Electron capture from hydrogen (n = 1) into Ca¹⁹⁺ (n = 11)

An electron in ℝ³ has H = −½Δ − 20/r_A − 1/r_B in atomic units, with A and B fixed R apart. In ξ = (r_A+r_B)/R and η = (r_B−r_A)/R, the level 11nσ of CaH²⁰⁺ has axial angular momentum m = 0, no node in ξ and 10 nodes in η, and 12oσ has one more in η (the names are those of the united atom). How close do their energies E come for 14 ≤ R ≤ 20?

Bounds are rounded outwards (lower ones down, upper ones up). Percentages and the tables' bounds on the gap come from the printed numbers.

A's n = 11 parabolic state with n₁ = 0, n₂ = 10 has E ≈ −200/121 − 1/R − 33/(4R²) − 363/(5R³), and B's n = 1 state with n₂ = 0 has E ≈ −1/2 − 20/R. To order 1/R these uncertified curves meet at 19/(279/242) = 16.5, and with all their terms at 15.8. Their combinations have 10 + 0 = 10 or 11 nodes in η.

With E = −2p²/R², 2r_Ar_B(H−E) is the sum of X = −∂(ξ²−1)∂ + p²(ξ²−1) − 21Rξ on ξ > 1 and Y = −∂(1−η²)∂ + p²(1−η²) − 19Rη on |η| < 1. Both levels use X's lowest eigenvalue α, with Y's eleventh or twelfth β. Those never coincide, so 11nσ and 12oσ can't cross. As α + β grows with p and vanishes at a level, the level is above a trial energy exactly when α + β > 0 there. On Laguerre and Legendre series, X and Y are diagonal plus a sum of squares. Dropping the squares beyond a cut gives exact floors under α and β, and zeroing the coefficients beyond it gives ceilings.
At R = 15.8 and p = 14.9, 11nσ has α ≤ −314.7 and β ≤ 312.2, so α + β ≤ −2.5, and 12oσ has α ≥ −314.8 and β ≥ 315.2, so α + β ≥ 0.4. In Y, 222.0(1−η²) − 300.2η crests at η = −0.68 with the value 323.5, 11.3 above 11nσ's β ≈ 312.2, so the electron has to tunnel from B to A.

At 15.8, cuts at N Laguerre and L Legendre terms give:
N | L | 11nσ | 12oσ | apart by at least | time
2 | 17 | [−10.6, −1.5] | [−6.5, −1.3] | overlap | 10 ms
3 | 19 | [−5.04, −1.73] | [−3.68, −1.50] | overlap | 10 ms
3 | 21 | [−3.22, −1.78] | [−3.10, −1.61] | overlap | 10 ms
3 | 24 | [−2.18, −1.79] | [−1.85, −1.73] | overlap | 10 ms
3 | 27 | [−1.826, −1.806] | [−1.789, −1.763] | 0.017 | 10 ms
4 | 30 | [−1.8094, −1.8090] | [−1.7660, −1.7656] | 0.043 | 20 ms

From 14 to 20 the two trade places. The last column has each one's probability (uncertified) of being on B's side of the crest in Y's potential.
R | 11nσ | 12oσ | gap ≤ | on B
14 | [−1.96, −1.95] | [−1.82, −1.81] | 0.15 | 0.78, 0.18
15.2 | [−1.849, −1.848] | [−1.788, −1.787] | 0.062 | 0.63, 0.32
15.8 | [−1.80913, −1.80912] | [−1.76565, −1.76564] | 0.0435 | 0.30, 0.64
16.5 | [−1.785, −1.784] | [−1.723, −1.722] | 0.063 | 0.05, 0.90
18 | [−1.77, −1.76] | [−1.63, −1.62] | 0.15 | <0.01, 0.94
20 | [−1.75, −1.74] | [−1.51, −1.50] | 0.25 | <0.01, 0.84

A table says nothing between its rows, but the product RE falls as R grows, by the virial theorem. So on a stretch [x, y] the gap is at least (y × 12oσ's floor at y − x × 11nσ's ceiling at x)/y. For instance,
on [18, 20], (18×1.76 − 20×1.51)/20 ≥ 0.0740;
on [17, 18], (17×1.77 − 18×1.63)/18 ≥ 0.0416;
on [16.49, 17], (16.49×1.785 − 17×1.689)/17 ≥ 0.0424;
on [15.84, 16], (15.84×1.807 − 16×1.755)/16 ≥ 0.0339;
on [15.68, 15.84], (15.68×1.815 − 15.84×1.764)/15.84 ≥ 0.0326;
on [15.49, 15.68], (15.49×1.827 − 15.68×1.772)/15.68 ≥ 0.0328;
on [14.6, 15.19], (14.6×1.9 − 15.19×1.788)/15.19 ≥ 0.0382;
on [14, 14.6], (14×1.957 − 14.6×1.802)/14.6 ≥ 0.0745.
11 stretches prove a gap of at least 0.0300, 21 stretches (0.4 s) prove 0.0400, and 46 stretches (1.0 s) prove 0.0428. So the least gap is in [0.0428, 0.0435], which fixes it to 1.6%; its top end is 8.7% of hydrogen's n = 1 binding energy.

The slopes of the two series differ by 19/R² − 16.5/R³ − 218/R⁴ = 0.0684 at R = 15.8. With that, Landau–Zener theory (no bound) gives even odds of capture in one passage at the radial speed π(0.0435)²/(2 ln 2 × 0.0684) = 0.063.